A Delsarte–Yudin test of the axes through the shortest vectors of the Barnes–Wall lattice as a ground state of (1 − r²)⁶ on ℝP¹⁵

N = 2160 undirected axes in ℝ¹⁶ act as classical particles. Two at an angle θ have the distance r = sin θ. The energy E sums (1 − r²)⁶ over all 2331720 pairs, and E₀ is its minimum. The candidate is the axes through the 4320 shortest vectors of the Barnes–Wall lattice, normalized, which are known to form a spherical 5-design.

Bounds are rounded outwards (lower ones down, upper ones up). Unlike other decimals, differences from a bound (also as percentages) use its printed value.

The lattice is integral with minimal norm 4, so the inner products are ±1, ±1/2 (a each), ±1/4 (b each) and 0. The design property gives 2 + a/2 + b/8 = 270 and 2 + a/8 + b/128 = 45, so a = 280 and b = 1024. Opposite points share an axis, so the counts at ± each inner product are added and halved.

With t = cos²θ, a pair has f(t) = t⁶. The zonal polynomials of ℝP¹⁵ are P₁ = (16t − 1)/15, P₂ = (120t² − 36t + 1)/85, P₃ = (704t³ − 440t² + 60t − 1)/323, P₄ = (18304t⁴ − 18304t³ + 5280t² − 440t + 5)/4845, … Decimals are calculated from unrounded values, and then rounded.
t | partners n | f | P₁ | P₂ | P₃ | P₄
0 | 855 | 0 | −1/15 | 1/85 | −1/323 | 1/969
1/16 | 1024 | 1/16777216 | 0 | −5/544 | 77/20672 | −207/165376
1/4 | 280 | 1/4096 | 1/5 | −1/170 | −5/646 | 7/3230
So E/N = ½ Σ n f = 1121/32768. The candidate's structure factors S_k = 1 + Σ n P_k are S₁ = 0, S₂ = 0, S₃ = 0, S₄ = 390/323, so it's a 3-design. Any configuration's S_k are sums of squares, and for h = Σ c_k P_k,
2E/N = 2160c₀ − h(1) + Σ n (f − h) + Σ_(k≥1) c_k S_k.
A bound needs h ≤ f and c₁, c₂, … ≥ 0.

Interpolating f at its own 0, 1/16, 1/16, 1/4, 1/4 gives Newton coefficients 0, 1/1048576, 5/65536, 7/256, 67/256, and h = 1453/17301504 + (25809/5767168) P₁ + 0.035195 P₂ + 0.087594 P₃ + 0.069276 P₄. It proves E₀/N ≥ −0.00762, and misses the candidate by (c₄S₄)/2 ≈ 0.0418.

In an ideal 3-design, the 2159 partners would have Σt = 134, Σt² = 43/2, Σt³ = 37/8. Gauss quadrature puts them at the roots of 5060t² − 1263t + 28, that is at 0.0246, 0.225, with weights 1755.32, 403.68. Let h touch f nearby. The divided differences of f at 1/41, 1/41, 9/40, 9/40 are
order 0: 1/4750104241, 1/4750104241, 0.00012975, 0.00012975
order 1: 6/115856201, 0.00064676, 0.0034599
order 2: 0.0032237, 0.014023
order 3: 0.053832
Newton's products expand as
t − 1/41 = 25/656 + (15/16) P₁
(t − 1/41)² = 1285/161376 + (309/1312) P₁ + (17/24) P₂
(t − 1/41)²(t − 9/40) = 147/430336 + (703599/23668480) P₁ + (51/205) P₂ + (323/704) P₃
So h = 4.4061×10⁻⁵ + 0.0023596 P₁ + 0.015676 P₂ + 0.024699 P₃. The slack f − h = (1/2689600)(t − 1/41)²(t − 9/40)²(472323 + 1341520t + 2689600t²) is nonnegative on [0, 1). Hence E₀/N ≥ (2160c₀ − h(1))/2 ≈ (2160 × 4.4061×10⁻⁵ − 0.04278)/2, and
0.02619 ≤ E₀/N ≤ 0.03422.

These bounds differ by 0.00803, which is 23% of the upper bound. Of the slack, 28.2% comes from t = 0, 51.6% from t = 1/16 and 20.2% from t = 1/4.

Lower degrees give 6×10⁻⁵ (degree 1, contacts at 0.062) and 0.007 (degree 2, contacts at 0, 0.16).